The saturation field of the spin-(3/2, 1) XX ladder with unequal legs, and with biquadratic exchange

Each cell n ∈ ℤ has spins aₙ and bₙ of lengths 3/2 and 1 (ħ = 1), and

H = H₀ − h Sᶻ_total, with H₀ = Σₙ [aˣₙaˣₙ₊₁ + aʸₙaʸₙ₊₁ + 0.25 (bˣₙbˣₙ₊₁ + bʸₙbʸₙ₊₁) + 0.5 (aˣₙbˣₙ + aʸₙbʸₙ) − 0.1 (aₙ·aₙ₊₁)²].

Bracket h_sat, the least h at which the polarized state is a ground state.

Bounds and percentage ranges are rounded outwards (lower ends down, upper ends up), but values after ≈ are rounded to the nearest. Excesses come from the printed numbers.

The polarized state has ⟨H₀⟩ = −0.50625 per cell. A magnon (one spin lowered by a step) of momentum k costs an eigenvalue of h + T, where the Hermitian matrix T has

T_aa = 0.45 + 2.55 cos k, T_bb = 0.5 cos k, T_ab = 0.25√6.

With u = cos k, det(h + T) = h² + 3.05uh + 0.45h + 1.275u² + 0.225u − 0.375. This is h² + 3.5h + 1.125 at k = 0 and h² − 2.6h + 0.675 at k = π. Over all k, the largest root in h occurs at k = π. Below it a magnon lowers the energy, so h_sat ≥ h₁ = (26 + √406)/20 ≈ 2.30747.

N magnons that change H₀ by E prove h_sat ≥ −E/N. A site named twice is lowered twice. On Bloch sums of the magnon pairs a₁a₁, a₁a₂, a₁a₃ and a₁a₄ with momentum 0, H₀ changes by [[−0.3, 2.1√3, 0, 0], [2.1√3, 0.35, 2.55, 0], [0, 2.55, 0.9, 2.55], [0, 0, 2.55, 0.9]], with lowest level at most −4.4324, so h_sat ≥ 2.2162, not yet above h₁. Each row below limits the span from the first magnon to the last, in sites ordered a₁, b₁, a₂, …, which cramps the larger N.

N | greatest span | states | momentum | mean span | h_sat ≥ | above h₁?
2 | 48 | 98 | 0 | 3.2 | 2.4282 | yes
3 | 24 | 649 | π | 6.3 | 2.4675 | yes
4 | 12 | 884 | 0 | 6.9 | 2.4385 | yes
5 | 8 | 856 | π | 6.0 | 2.2123 | no
6 | 6 | 605 | 0 | 5.1 | 1.7708 | no

The three magnons favour a₁a₂a₃ (11%), a₁a₁a₂ (6.3%) and a₁a₂a₂ (6.3%), with the rest spread over other configurations. A matrix-product state of bond dimension 16 has ⟨H₀⟩ ≤ −2.09350 and ⟨Sᶻ⟩ ≥ 1.87661 per cell, which gives h_sat ≥ (−0.50625 + 2.09350)/(2.5 − 1.87661) ≥ 2.5461.

From above, H is the sum of the translates of

K = aˣ₁aˣ₂ + aʸ₁aʸ₂ + (1/4) (bˣ₁bˣ₂ + bʸ₁bʸ₂ + aˣ₁bˣ₁ + aʸ₁bʸ₁ + aˣ₂bˣ₂ + aʸ₂bʸ₂) − (1/10) (a₁·a₂)² − h[(1/2) (aᶻ₁ + aᶻ₂ + bᶻ₁ + bᶻ₂)],

whose polarized state lies below all its states with 1, 2, 3 and 4 magnons beyond h ≈ 2.307, 2.8043, 2.562 and 2.115 respectively (no larger number needs more than the highest of these), so h_sat ≤ 2.805. Longer runs of sites, and added terms that cancel between translates, give these upper bounds:

best cluster tried of each length | equal shares | best terms added | excess over 2.5461 | time
a₁…b₂ | 2.805 | 2.805 | 10% | 0.1 s
a₁…a₃ | 2.823 | 2.641 | 3.7% | 0.7 s
a₁…b₃ | 2.804 | 2.637 | 3.6% | 7 s

So 2.5461 ≤ h_sat ≤ 2.637, which exceeds h₁ by 10.3 to 14.3%. The lower bound comes from the matrix-product state, and the upper from the row a₁…b₃, by separate certificates that are not printed.

With coupling g on (aₙ·aₙ₊₁)², and 2, 3 and 4 magnons kept within spans of only 32, 16 and 10 sites, which can understate or hide their binding:

g | h₁ | reached at | from 2 to 4 magnons | best upper bound on a₁…a₃
−0.05 | (61 + √2281)/40 ≈ 2.7190 | k = π | not needed | 2.7190
−0.15 | (43 + √1129)/40 ≈ 1.9150 | k = π | 2.3977 (N = 3) | 2.7498
−0.2 | (17 + √199)/20 ≈ 1.5553 | k = π | 2.4179 (N = 3) | 2.8768
−0.3 | (8 + √154)/20 ≈ 1.0205 | k = π | 2.5981 (N = 3) | 3.1604
−0.4 | (−1 + √271)/20 ≈ 0.7731 | k = π | 2.8707 (N = 3) | 3.4728